A Jastrow factor for the transverse-field Ising model on an infinite chain of period three

Each site has a spin ½ with Pauli matrices X, Y, Z, and a string is a product of these. H is the sum of h over all shifts of the site numbers by multiples of 3. Enclose the ground-state energy per cell, e₀, for
  (a) h = −3Z₁Z₂ − 2Z₂Z₃ − 3Z₃Z₄ − 2X₁ − X₂ − X₃
  (b) h = Z₁Z₂ + Z₂Z₃ + Z₃Z₄ − X₁ − X₂ − X₃
  (c) h = 3Z₁Z₂ + 4Z₂Z₃ + 3Z₃Z₄ − 2X₁ − 2X₂ − 4X₃

Bounds are rounded outwards (lower ones down, upper ones up). Percentages come from the rounded numbers as printed.

(a) Call a bond broken if its ZZ term is positive, and let ψ be the product of a factor x for each broken bond. No off-diagonal element of H is positive, so the least value of Hψ/ψ is a lower bound (Barta). Flipping a spin multiplies ψ by x for each of its bonds that breaks, and by 1/x for each that heals. Divide the size of each ZZ coupling into shares for its first and second site. Then Hψ/ψ is a sum over sites of a field term, the coefficient of X times those factors, and a bond term, the shares of the broken bonds minus those of the others. Each site can be minimized separately. Take
bond | x | shares of its two sites
1–2 | 1/2 | 2, 1
2–3 | 1/2 | 1, 1
3–4 | 1/2 | 1, 2
Each line names a site's bonds, up to shifts, and gives its field term plus its bond term for every pattern, in binary order with 1 for broken (00, 01, 10, 11 for two bonds):
  site 1 (3–4, 1–2), x = (1/2, 1/2), shares (2, 2): −1/2 − 4, −2, −2, −8 + 4; least −9/2
  sites 2 (1–2, 2–3) and 3 (2–3, 3–4), x = (1/2, 1/2), shares (1, 1): −1/4 − 2, −1, −1, −4 + 2; least −9/4
So e₀ ≥ −9/2 − 9/4 − 9/4 = −9.

For an upper bound, take these blocks side by side (unnormalized, with Z = 1 on ↑), repeated every three sites:
  6|↑⟩ + |↓⟩ on site 1, with ⟨X₁⟩ = 12/37, ⟨Z₁⟩ = 35/37
  7|↑⟩ + |↓⟩ on site 2, with ⟨X₂⟩ = 7/25, ⟨Z₂⟩ = 24/25
  7|↑⟩ + |↓⟩ on site 3, with ⟨X₃⟩ = 7/25, ⟨Z₃⟩ = 24/25
A term's mean is the product of its parts' means in the blocks. This gives ⟨h⟩ = −3·(35/37)·(24/25) − 2·(24/25)·(24/25) − 3·(24/25)·(35/37) − 2·(12/37) − 7/25 − 7/25 ≤ −8.5004.

Hence −9 ≤ e₀ ≤ −8.5004, a gap of 5.9% of the trial energy's depth below the spectrum's mean (at 0). A ring of 12 sites gives −8.538 (uncertified).

(b) Take
bond | x | shares of its two sites
1–2 | 2/3 | 1/2, 1/2
2–3 | 2/3 | 1/2, 1/2
3–4 | 2/3 | 1/2, 1/2
The site terms are
  sites 1 (3–4, 1–2), 2 (1–2, 2–3) and 3 (2–3, 3–4), x = (2/3, 2/3), shares (1/2, 1/2): −4/9 − 1, −1, −1, −9/4 + 1; least −13/9
So e₀ ≥ −13/9 − 13/9 − 13/9 = −13/3 ≥ −4.3334.

For an upper bound, take these blocks side by side, repeated every six sites:
  2|↑↑⟩ + 7|↑↓⟩ + |↓↑⟩ + 2|↓↓⟩ on sites 2 and 3, with ⟨X₂⟩ = ⟨X₃⟩ = 16/29, ⟨Z₂⟩ = 24/29, ⟨Z₃⟩ = −24/29, ⟨Z₂Z₃⟩ = −21/29
  2|↑↑⟩ + 7|↑↓⟩ + |↓↑⟩ + 2|↓↓⟩ on sites 4 and 5, with ⟨X₄⟩ = ⟨X₅⟩ = 16/29, ⟨Z₄⟩ = 24/29, ⟨Z₅⟩ = −24/29, ⟨Z₄Z₅⟩ = −21/29
  2|↑↑⟩ + 7|↑↓⟩ + |↓↑⟩ + 2|↓↓⟩ on sites 6 and 7, with ⟨X₆⟩ = ⟨X₇⟩ = 16/29, ⟨Z₆⟩ = 24/29, ⟨Z₇⟩ = −24/29, ⟨Z₆Z₇⟩ = −21/29
The terms of h and of its shift by 3 give e₀ ≤ [(−24/29)·(24/29) − 21/29 + (−24/29)·(24/29) − 16/29 − 16/29 − 16/29 − 21/29 + (−24/29)·(24/29) − 21/29 − 16/29 − 16/29 − 16/29]/2 = −6339/1682 ≤ −3.7687.

Hence −4.3334 ≤ e₀ ≤ −3.7687, a gap of 15% of the trial energy's depth below the spectrum's mean (at 0). A ring of 12 sites gives −3.831.

(c) Take
bond | x | shares of its two sites
1–2 | 3/5 | 7/4, 5/4
2–3 | 3/5 | 5/4, 11/4
3–4 | 3/5 | 9/4, 3/4
The site terms are
  site 1 (3–4, 1–2), x = (3/5, 3/5), shares (3/4, 7/4): −18/25 − 5/2, −2 + 1, −2 − 1, −50/9 + 5/2; least −161/50
  site 2 (1–2, 2–3), x = (3/5, 3/5), shares (5/4, 5/4): −18/25 − 5/2, −2, −2, −50/9 + 5/2; least −161/50
  site 3 (2–3, 3–4), x = (3/5, 3/5), shares (11/4, 9/4): −36/25 − 5, −4 − 1/2, −4 + 1/2, −100/9 + 5; least −161/25
So e₀ ≥ −161/50 − 161/50 − 161/25 = −12.88.

For an upper bound, take these blocks side by side, repeated every six sites:
  5|↑⟩ + |↓⟩ on site 1, with ⟨X₁⟩ = 5/13, ⟨Z₁⟩ = 12/13
  |↑↑⟩ + |↑↓⟩ + 7|↓↑⟩ + 2|↓↓⟩ on sites 2 and 3, with ⟨X₂⟩ = 18/55, ⟨Z₂⟩ = −51/55, ⟨X₃⟩ = 6/11, ⟨Z₃⟩ = 9/11, ⟨Z₂Z₃⟩ = −9/11
  |↑⟩ + 5|↓⟩ on site 4, with ⟨X₄⟩ = 5/13, ⟨Z₄⟩ = −12/13
  2|↑↑⟩ + 7|↑↓⟩ + |↓↑⟩ + |↓↓⟩ on sites 5 and 6, with ⟨X₅⟩ = 18/55, ⟨Z₅⟩ = 51/55, ⟨X₆⟩ = 6/11, ⟨Z₆⟩ = ⟨Z₅Z₆⟩ = −9/11
The terms of h and of its shift by 3 give e₀ ≤ [3·(12/13)·(−51/55) + 4·(−9/11) + 3·(9/11)·(−12/13) − 2·(5/13) − 2·(18/55) − 4·(6/11) + 3·(−12/13)·(51/55) + 4·(−9/11) + 3·(−9/11)·(12/13) − 2·(5/13) − 2·(18/55) − 4·(6/11)]/2 = −8374/715 ≤ −11.7118.

Hence −12.88 ≤ e₀ ≤ −11.7118, a gap of 10% of the trial energy's depth below the spectrum's mean (at 0). A ring of 12 sites gives −11.792.